Ground-state energy in 12 dimensions of jellium with the inverse-cube repulsion 1/r³

Identical classical particles lie in 12 dimensions at mean density 1, with the pair energy v(r) = 1/r³. A uniform neutralizing background removes the k = 0 Fourier component. Bound e₀, the infimum of the energy per particle e over all periodic configurations, with any cell and any number of particles in it.

Bounds are rounded outwards (lower ones down, upper ones up). Gaps come from the printed bounds.

The potential is a mixture of Gaussians, v = ∫ exp(−τr²) dμ with dμ = τ^(1/2) dτ/Γ(3/2). Each is positive and has a positive transform, so it contributes at least the larger of 0 and [(π/τ)⁶ − 1]/2, before the background is subtracted. So split v at τ = π into the narrow part s = Γ(3/2, πr²)/(Γ(3/2) r³) and the wide part w, with ŵ(k) = ∫₀^π (π/τ)⁶ exp(−π²k²/τ) dμ. Poisson summation gives
e = b + ½ Σ n s(r) + ½ Σ m ŵ(k),
where n is the mean number of partners at distance r, m ≥ 0 is the Bragg intensity at |k| > 0 (1 for each reciprocal vector of a lattice), and transforms use exp(−2πik·x). Both sums are nonnegative, as in Onsager's argument, so e₀ ≥ b = [−ŝ(0) − w(0)]/2 ≈ (−1.39626 − 4.18879)/2, which rounds down to −2.79253.

Crystals, with both sums taken over all shells and their tails bounded:
crystal | first two r (n) | ½ Σ n s | first two k (m) | ½ Σ m ŵ | e, at most
Coxeter–Todd | 1.52 (756), 1.861 (4032) | 0.27154 | 1.52 (756), 1.861 (4032) | 0.42351 | −2.0974
D₁₂⁺ | 1.414 (264), 1.732 (2048) | 0.3307 | 1.414 (264), 1.732 (2048) | 0.5447 | −1.9171
D₁₂* | 1.059 (24), 1.498 (264) | 0.8652 | 1.335 (264), 1.888 (7944) | 1.1338 | −0.7935
D₁₂ | 1.335 (264), 1.888 (7944) | 0.6273 | 1.059 (24), 1.498 (264) | 2.1469 | −0.0183
ℤ¹² | 1 (24), 1.414 (264) | 1.50604 | 1 (24), 1.414 (264) | 4.14620 | 2.8598

The sums can't both be small. For any radial Schwartz function g, Σ n g(r) − Σ m ĝ(k) = ĝ(0) − g(0), so g ≤ s and ĝ ≥ −ŵ give Cohn and Kumar's bound e₀ ≥ b + [ĝ(0) − g(0)]/2. One shell, the same in r and k, satisfies this identity for every cubic in x = πr² times e⁻ˣ if x² − 12x + 28 = 0 and n = m = eˣ/((1/3)x − 1). The larger root is x = 8.828, so r = 1.6764 and n = 3513. A cubic can thus gain at most (3513/2)(0.0001099 + 0.0001594), which rounds up to 0.474. With x = πr² and y = πk², the transform takes x, x², x³ times e⁻ˣ to 6 − y, 42 − 14y + y², 336 − 168y + 24y² − y³ times e⁻ʸ. So
g = (−0.702 − 0.0255x + 0.0701x² − 0.00552x³) e⁻ˣ has
ĝ = (0.23448 − 0.02854y − 0.06238y² + 0.00552y³) e⁻ʸ.
Interval arithmetic proves both inequalities for this pair, which gains 0.46824: e₀ ≥ −2.33.

Optimized polynomials, verified in the same way. Gaps are relative to the correlation energy, 2.097, by which the upper bound undercuts the 0 of uncorrelated particles. The shells (uncertified) are the first with a weight over 0.001 in the relaxed optimum, the cheapest n, m ≥ 0 that obey Poisson's formula to that degree. No configuration need have them.
degree | r (n) | k (m) | lower bound | gap | seconds
3 | 1.676 (3513) | 1.676 (3513) | −2.320 | 11% | 0.05
7 | 1.611 (1930), 2.229 (6.98×10⁴) | 1.612 (1930), 2.229 (6.98×10⁴) | −2.224 | 6.0% | 0.07
11 | 1.595 (1646), 2.153 (3.92×10⁴) | 1.595 (1646), 2.153 (3.92×10⁴) | −2.200 | 4.9% | 0.09
19 | 1.589 (1551), 2.123 (3.07×10⁴) | 1.589 (1551), 2.123 (3.07×10⁴) | −2.1907 | 4.4% | 0.1
31 | 1.588 (1540), 2.119 (29684) | 1.588 (1540), 2.119 (29684) | −2.1900 | 4.4% | 0.2
So −2.1900 ≤ e₀ ≤ −2.0974.

On the Coxeter–Todd crystal, the slack n (s − g)/2 or m (ŵ + ĝ)/2 of the last g is shared as 17.3% at r = 1.52, 25.6% at r = 1.861, 0.4% at r = 2.149, 21.8% at k = 1.52, 28.3% at k = 1.861, 0.4% at k = 2.149 and 6.2% farther out.